From DQG towards DQG+T1+T2, one inequality at a time: H₂SiF⁻ with Si–H at 2.7 Å, (4e, 4o)

The model geometry is Cs, with these bond lengths in Å: Si–F 1.71; each Si–H 1.57. Angles: H1–Si–H2 90°, H1–Si–F 99°. From there Si–H1 and Si–H2 are set to 2.7 Å, the pieces moving rigidly. H is the Coulomb Hamiltonian of 4 electrons in the 4 natural orbitals of a ¹A′ CASSCF/def2-SVP solution, with 11 inner orbitals (9 a′, 2 a″) kept full. This finite model is defined by its integrals in double precision, and its lower bounds say nothing about the continuum.

Orbitals (Cs labels; main atomic weights):
1 (a′): σ(Si–H); H 1s 62%, Si 3p 35%
2 (a″): σ(Si–H); H 1s 67%, Si 3p 30%
3 (a′): σ*(Si–H); Si 3p 56%, H 1s 35%
4 (a″): σ*(Si–H); Si 3p 62%, H 1s 33%

The determinant Φ with occupations |2200⟩ lies at −389.1935 hartree. E is H's lowest singlet eigenvalue, in millihartree (mEh) from there, and −E will be called the correlation energy. Starting from the DQG lower bound, how much does each short violated inequality of type T1 or T2 buy?

Energy bounds are rounded outwards (lower ones down, upper ones up). The gaps and percentages that follow come from the printed numbers.

⟨H⟩ is linear in the one- and two-electron density matrices (the moments), so its minimum under conditions that every state obeys is a lower bound, here certified in interval arithmetic. The minimizing moments are called the optimum. With annihilators a, occupations n = a†a and their total N, ⟨B†B⟩ ≥ 0 for any linear combination B of monomials aa (D), a†a† (Q) or a†a (G). For aaa (T1) or a†aa (T2), the three-electron terms cancel in ⟨B†B + BB†⟩ ≥ 0. The moments are spin-invariant, and obey the sum rules ⟨X(N − 4)⟩ = ⟨XS_z⟩ = 0 for X = 1 or a†a.

Full CI (12 ¹A′ functions) gives a state Ψ with the leading weights |2200⟩ 0.857, |1111⟩ 0.067, |0220⟩ 0.025, |2002⟩ 0.023, |2020⟩ 0.013, |0202⟩ 0.011 and occupations 1.853, 1.851, 0.152, 0.144. Ψ proves E ≤ −74.7377 and is numerically exact, so a lower bound's gap to that is its own slack. DQG gives E ≥ −75.707, a gap of 1.3% of the correlation energy, and DQG+T1+T2 gives E ≥ −74.7631 (0.034%, in 0.07 s). Each step below finds a few monomials that expose a violation in the last optimum, imposes the condition on all their combinations (a small block of its matrix), and minimizes again. Progress is given as a share of the way from DQG to DQG+T1+T2. Moments are uncertified, and those of the DQG optimum include the occupations 1.848, 1.850, 0.154, 0.148.

Step 1. The optimum violates T1 on orbitals 2 [σ(Si–H)] and 3, 4 [σ*(Si–H)]. Take B₁ = a₃↓a₃↑a₂↑ and B₂ = a₄↓a₄↑a₂↑ (braces are anticommutators).
rounded mean of | Ψ | DQG
{B₁†, B₁} = n₂↑n₃↑n₃↓ + (1−n₂↑)(1−n₃↑)(1−n₃↓) = 1 − n₂↑ − n₃↑ − n₃↓ + n₂↑n₃↑ + n₂↑n₃↓ + n₃↑n₃↓ | 0.047 | 0.064
{B₂†, B₂} = n₂↑n₄↑n₄↓ + (1−n₂↑)(1−n₄↑)(1−n₄↓) | 0.024 | 0.022
{B₁†, B₂} = [n₂↑ + (1−n₂↑)]a†₃↑a†₃↓a₄↓a₄↑ = a†₃↑a†₃↓a₄↓a₄↑ | 0.033 | 0.043
In the last column the cross term's size exceeds the Cauchy–Schwarz limit √(0.064×0.022) = 0.038. For B = B₁ − 2B₂, ⟨B†B + BB†⟩ = 0.064 + 4×0.022 − 4×0.043 = −0.020, against 0.011 in Ψ. Then E ≥ −75.377, up by 0.330, and 35% of the way.

Step 2. The optimum violates T2 on orbitals 1, 2 [σ(Si–H)] and 3, 4 [σ*(Si–H)]. Take B₁ = a†₃↓a₄↑a₁↓ and B₂ = a†₄↓a₄↑a₂↓.
rounded mean of | Ψ | after step 1
{B₁†, B₁} = n₁↓(1−n₃↓)n₄↑ + (1−n₁↓)n₃↓(1−n₄↑) = n₃↓ − n₁↓n₃↓ + n₁↓n₄↑ − n₃↓n₄↑ | 0.0474 | 0.0552
{B₂†, B₂} = n₂↓n₄↑(1−n₄↓) + (1−n₂↓)(1−n₄↑)n₄↓ | 0.0334 | 0.0304
{B₁†, B₂} = −[n₄↑ + (1−n₄↑)]a†₁↓a†₄↓a₃↓a₂↓ = −a†₁↓a†₄↓a₃↓a₂↓ | 0.0397 | 0.0434
In the last column the cross term's size exceeds the Cauchy–Schwarz limit √(0.0552×0.0304) = 0.0410. For B = 2B₁ − 3B₂, ⟨B†B + BB†⟩ = 4×0.0552 + 9×0.0304 − 12×0.0434 = −0.0264, against 0.0138 in Ψ. Then E ≥ −75.311, up by 0.066, and 42% of the way.

Step 3. The optimum violates T1 on orbitals 1, 2 [σ(Si–H)] and 3 [σ*(Si–H)]. Take B₁ = a₃↑a₂↓a₂↑ and B₂ = a₃↑a₁↓a₁↑.
rounded mean of | Ψ | after step 2
{B₁†, B₁} = n₂↑n₂↓n₃↑ + (1−n₂↑)(1−n₂↓)(1−n₃↑) = 1 − n₂↑ − n₂↓ − n₃↑ + n₂↑n₂↓ + n₂↑n₃↑ + n₂↓n₃↑ | 0.04738 | 0.05347
{B₂†, B₂} = n₁↑n₁↓n₃↑ + (1−n₁↑)(1−n₁↓)(1−n₃↑) | 0.02363 | 0.02558
{B₁†, B₂} = [n₃↑ + (1−n₃↑)]a†₂↑a†₂↓a₁↓a₁↑ = a†₂↑a†₂↓a₁↓a₁↑ | 0.03341 | 0.03736
In the last column the cross term's size exceeds the Cauchy–Schwarz limit √(0.05347×0.02558) = 0.03698. For B = 2B₁ − 3B₂, ⟨B†B + BB†⟩ = 4×0.05347 + 9×0.02558 − 12×0.03736 = −0.00422, against 0.00127 in Ψ. Then E ≥ −75.290, up by 0.021, and 44% of the way.

Step 4. The optimum violates T1 on orbitals 1, 2 [σ(Si–H)] and 3, 4 [σ*(Si–H)]. Take B₁ = a₄↑a₃↓a₃↑, B₂ = a₄↑a₂↓a₂↑ and B₃ = a₄↑a₃↑a₁↓.
rounded mean of | Ψ | after step 3
{B₁†, B₁} = n₃↑n₃↓n₄↑ + (1−n₃↑)(1−n₃↓)(1−n₄↑) = 1 − n₃↑ − n₃↓ − n₄↑ + n₃↑n₃↓ + n₃↑n₄↑ + n₃↓n₄↑ | 0.8619 | 0.8519
{B₂†, B₂} = n₂↑n₂↓n₄↑ + (1−n₂↑)(1−n₂↓)(1−n₄↑) | 0.0236 | 0.0258
{B₃†, B₃} = n₁↓n₃↑n₄↑ + (1−n₁↓)(1−n₃↑)(1−n₄↑) | 0.0001 | 0.0000
{B₁†, B₂} = [n₄↑ + (1−n₄↑)]a†₃↑a†₃↓a₂↓a₂↑ = a†₃↑a†₃↓a₂↓a₂↑ | −0.1129 | −0.1158
{B₁†, B₃} = −[n₃↑n₄↑ − (1−n₃↑)(1−n₄↑)]a†₃↓a₁↓ = (1 − n₃↑ − n₄↑)a†₃↓a₁↓ | −0.0011 | −0.0037
{B₂†, B₃} = [n₄↑ + (1−n₄↑)]a†₂↑a†₂↓a₃↑a₁↓ = a†₂↑a†₂↓a₃↑a₁↓ | −0.0007 | −0.0019
For B = B₁ + 5B₂ + 20B₃, the last column gives ⟨B†B + BB†⟩ = 0.8519 + 25×0.0258 + 400×0.0000 − 10×0.1158 − 40×0.0037 − 200×0.0019 = −0.1891, against 0.1789 in Ψ. Then E ≥ −75.271, up by 0.019, and 46% of the way.

Step 5. The optimum violates T2 on orbitals 1, 2 [σ(Si–H)] and 3, 4 [σ*(Si–H)]. Take B₁ = a†₂↓a₄↓a₁↑ and B₂ = a†₂↓a₃↓a₂↑.
rounded mean of | Ψ | after step 4
{B₁†, B₁} = n₁↑(1−n₂↓)n₄↓ + (1−n₁↑)n₂↓(1−n₄↓) = n₂↓ − n₁↑n₂↓ + n₁↑n₄↓ − n₂↓n₄↓ | 0.0474 | 0.0525
{B₂†, B₂} = n₂↑(1−n₂↓)n₃↓ + (1−n₂↑)n₂↓(1−n₃↓) | 0.0337 | 0.0330
{B₁†, B₂} = [(1−n₂↓) + n₂↓]a†₁↑a†₄↓a₃↓a₂↑ = a†₁↑a†₄↓a₃↓a₂↑ | −0.0399 | −0.0425
In the last column the cross term's size exceeds the Cauchy–Schwarz limit √(0.0525×0.0330) = 0.0416. For B = 3B₁ + 4B₂, ⟨B†B + BB†⟩ = 9×0.0525 + 16×0.0330 − 24×0.0425 = −0.0195, against 0.0082 in Ψ. Then E ≥ −75.258, up by 0.013, and 48% of the way.

Step 6. The optimum violates T2 on orbitals 1, 2 [σ(Si–H)] and 3, 4 [σ*(Si–H)]. Take B₁ = a†₂↓a₃↓a₂↑ and B₂ = a†₁↓a₄↓a₂↑.
rounded mean of | Ψ | after step 5
{B₁†, B₁} = n₂↑(1−n₂↓)n₃↓ + (1−n₂↑)n₂↓(1−n₃↓) = n₂↓ − n₂↑n₂↓ + n₂↑n₃↓ − n₂↓n₃↓ | 0.03369 | 0.03375
{B₂†, B₂} = (1−n₁↓)n₂↑n₄↓ + n₁↓(1−n₂↑)(1−n₄↓) | 0.02365 | 0.02609
{B₁†, B₂} = −[n₂↑ + (1−n₂↑)]a†₁↓a†₃↓a₄↓a₂↓ = −a†₁↓a†₃↓a₄↓a₂↓ | 0.02817 | 0.03010
In the last column the cross term's size exceeds the Cauchy–Schwarz limit √(0.03375×0.02609) = 0.02967. For B = 4B₁ − 5B₂, ⟨B†B + BB†⟩ = 16×0.03375 + 25×0.02609 − 40×0.03010 = −0.01175, against 0.00349 in Ψ. Then E ≥ −75.247, up by 0.011, and 49% of the way.

Step 7. The optimum violates T2 on orbitals 1, 2 [σ(Si–H)] and 3, 4 [σ*(Si–H)]. Take B₁ = a†₁↓a₃↓a₂↑ and B₂ = a†₂↓a₄↓a₂↑.
rounded mean of | Ψ | after step 6
{B₁†, B₁} = (1−n₁↓)n₂↑n₃↓ + n₁↓(1−n₂↑)(1−n₃↓) = n₁↓ − n₁↓n₂↑ − n₁↓n₃↓ + n₂↑n₃↓ | 0.04739 | 0.05174
{B₂†, B₂} = n₂↑(1−n₂↓)n₄↓ + (1−n₂↑)n₂↓(1−n₄↓) | 0.03336 | 0.03541
{B₁†, B₂} = −[n₂↑ + (1−n₂↑)]a†₂↓a†₃↓a₄↓a₁↓ = −a†₂↓a†₃↓a₄↓a₁↓ | 0.03973 | 0.04306
In the last column the cross term's size exceeds the Cauchy–Schwarz limit √(0.05174×0.03541) = 0.04280. For B = 4B₁ − 5B₂, ⟨B†B + BB†⟩ = 16×0.05174 + 25×0.03541 − 40×0.04306 = −0.00931, against 0.00304 in Ψ. Then E ≥ −75.242, up by 0.005, and 49% of the way.

Step 8. The optimum violates T1 on orbitals 1, 2 [σ(Si–H)] and 3, 4 [σ*(Si–H)]. Take B₁ = a₄↑a₁↓a₁↑, B₂ = a₄↑a₂↓a₂↑ and B₃ = a₄↑a₃↑a₁↓.
rounded mean of | Ψ | after step 7
{B₁†, B₁} = n₁↑n₁↓n₄↑ + (1−n₁↑)(1−n₁↓)(1−n₄↑) = 1 − n₁↑ − n₁↓ − n₄↑ + n₁↑n₁↓ + n₁↑n₄↑ + n₁↓n₄↑ | 0.04731 | 0.05164
{B₂†, B₂} = n₂↑n₂↓n₄↑ + (1−n₂↑)(1−n₂↓)(1−n₄↑) | 0.02363 | 0.02640
{B₃†, B₃} = n₁↓n₃↑n₄↑ + (1−n₁↓)(1−n₃↑)(1−n₄↑) | 0.00009 | 0.00028
{B₁†, B₂} = [n₄↑ + (1−n₄↑)]a†₁↑a†₁↓a₂↓a₂↑ = a†₁↑a†₁↓a₂↓a₂↑ | 0.03341 | 0.03699
{B₁†, B₃} = −[n₁↓n₄↑ − (1−n₁↓)(1−n₄↑)]a†₁↑a₃↑ = (1 − n₁↓ − n₄↑)a†₁↑a₃↑ | −0.00107 | −0.00248
{B₂†, B₃} = [n₄↑ + (1−n₄↑)]a†₂↑a†₂↓a₃↑a₁↓ = a†₂↑a†₂↓a₃↑a₁↓ | −0.00072 | −0.00122
For B = 3B₁ − 4B₂ + 4B₃, the last column gives ⟨B†B + BB†⟩ = 9×0.05164 + 16×0.02640 + 16×0.00028 − 24×0.03699 − 24×0.00248 + 32×0.00122 = −0.01660, against 0.00083 in Ψ. Then E ≥ −75.232, up by 0.010, and 50% of the way.

Some later steps, taken in the same way:
step | type | the block's lowest eigenvalue | E ≥ | of the way | gap over −E
10 | T1 | −0.00029 | −75.205 | 53% | 0.63%
15 | T1 | −0.00019 | −75.178 | 56% | 0.59%
20 | T1 | −0.000097 | −75.167 | 57% | 0.57%
30 | T1 | −0.000026 | −75.134 | 61% | 0.53%
36 | T1 | −0.000003 | −75.130 | 61% | 0.52%

At step 10, withdrawing the block of step 1, 2, 3, 4, 5, 6, 7 or 8 would cost 0.017, under 0.001, under 0.001, 0.013, 0.002, under 0.001, 0.001 or 0.023 mEh. After step 36 the search finds nothing more to add. After step 36, the whole matrices still have an eigenvalue of −0.00022 in T1 and −0.0021 in T2.